Relaxation rate of a birth–death process with inflow

A count n = 0, 1, 2, … rises by one at rate b(n) = 16 (inflow) and falls by one at rate d(n) = 0.2n(n − 1) + 8n²/(n² + 9) (pairwise competition + sigmoidal predation). Bound the generator's gap Δ, with no cut-off on n.

Bounds are rounded outwards (lower ones down, upper ones up), and the constant B in Hardy's inequality is rounded up. Percentages come from the printed bounds.

For any observable f, the differences f(n+1) − f(n) decay under a tridiagonal matrix whose row n is −d(n), a(n) = b(n) + d(n+1), −b(n+1). Constants drop out, so its lowest level is Δ. A positive trial vector with successive ratios v(n) gives Chen's Barta-type bound Δ ≥ inf κ(n), κ = a(n) − d(n)/v(n−1) − b(n+1)v(n).
With v = 1, κ = (2n⁵ + 4n⁴ + 38n³ + 36n² + 900n + 360)/[5(n² + 9)(n² + 2n + 10)], and runs 0.8, 134/65, 152/65, 2.32, 2.36, 214/85, …. Its least value is at n = 0, so Δ ≥ 4/5.

From π(n+1)/π(n) = b(n)/d(n+1), the equilibrium π runs 0.00011, 0.0021, 0.0120, 0.0370, 0.0787, 0.1274, 0.1643, 0.1734, 0.1524, 0.1129, 0.0713, 0.0387, 0.0183, 0.0075, 0.0027, …, with median 7. Hardy's inequality gives Δ ≥ 1/(4B), where B is the largest product of a tail's probability and the resistance Σ1/(πb) between it and the median. From the unrounded π, the largest on each side are 0.2573 × 0.8711 for n ≤ 5 and 0.2526 × 0.7705 for n ≥ 9. So Δ ≥ 1/(4 × 0.225) ≥ 1.11.

To force κ ≥ x, take p(n) = b(n+1)v(n) from the pivots p(n) = a(n) − x − b(n)d(n)/p(n−1). Long values of b, d and a are shown to five digits, but used unrounded:
n | b | d | a | p at x = 3.03, rounded down | at 3.04, up
0 | 16 | 0 | 16.8 | 13.77 | 13.76
1 | 16 | 0.8 | 1226/65 | 14.901 | 14.892
2 | 16 | 186/65 | 21.2 | 15.097 | 15.086
3 | 16 | 5.2 | 23.52 | 14.978 | 14.965
4 | 16 | 7.52 | 440/17 | 14.819 | 14.803
5 | 16 | 168/17 | 28.4 | 14.7 | 14.679
6 | 16 | 12.4 | 4518/145 | 14.632 | 14.603
7 | 16 | 2198/145 | 34.214 | 14.607 | 14.565
8 | 16 | 6648/365 | 37.6 | 14.619 | 14.552
9 | 16 | 21.6 | 4506/109 | 14.668 | 14.551
10 | 16 | 2762/109 | 2954/65 | 14.775 | 14.544
11 | 16 | 1914/65 | 4244/85 | 15.011 | 14.496
12 | 16 | 2884/85 | 54.796 | 15.6 | 14.306
13 | 16 | 38.796 | 2462/41 | 17.228 | 13.62
14 | 16 | 1806/41 | 854/13 | – | 10.907
15 | 16 | 646/13 | 71.728 | – | −4.2077
As p(13) ≥ b(14), continue with v = 1. Then κ(14 + j) − 3.03 ≥ (40j⁵ + 2577j⁴ + 66066j³ + 836783j² + 5197614j + 12537090)/[100(j² + 30j + 234)(j² + 28j + 205)] ≥ 0, so Δ ≥ 3.03. The pivot −4.2077 shows that a finite block has a level at or below 3.04, so Δ ≤ 3.04.

The same two tests, with x optimized:
pivots kept | tail v | Δ ≥ | Δ ≤ | width over the best upper bound | seconds
3 | 1 | 2.28 | 11.7 | 310% | 0.2
5 | 1 | 2.34 | 7.62 | 174% | 0.2
8 | 1 | 2.69 | 4.49 | 59% | 0.2
11 | 1 | 2.976 | 3.32 | 11% | 0.2
14 | 1 | 3.0338 | 3.060 | 0.86% | 0.2
16 | 1 | 3.03687 | 3.0393 | 0.080% | 0.2
19 | 1 | 3.03712 | 3.03716 | 0.0013% | 0.2

So 3.03712 ≤ Δ ≤ 3.03716, a width of 0.0013% of the upper bound. Hardy reaches 37% of that bound, and v = 1 reaches 26%. The test function n has ⟨b⟩/Var n ≈ 16.0/5.17, about 1.02 times that bound (uncertified).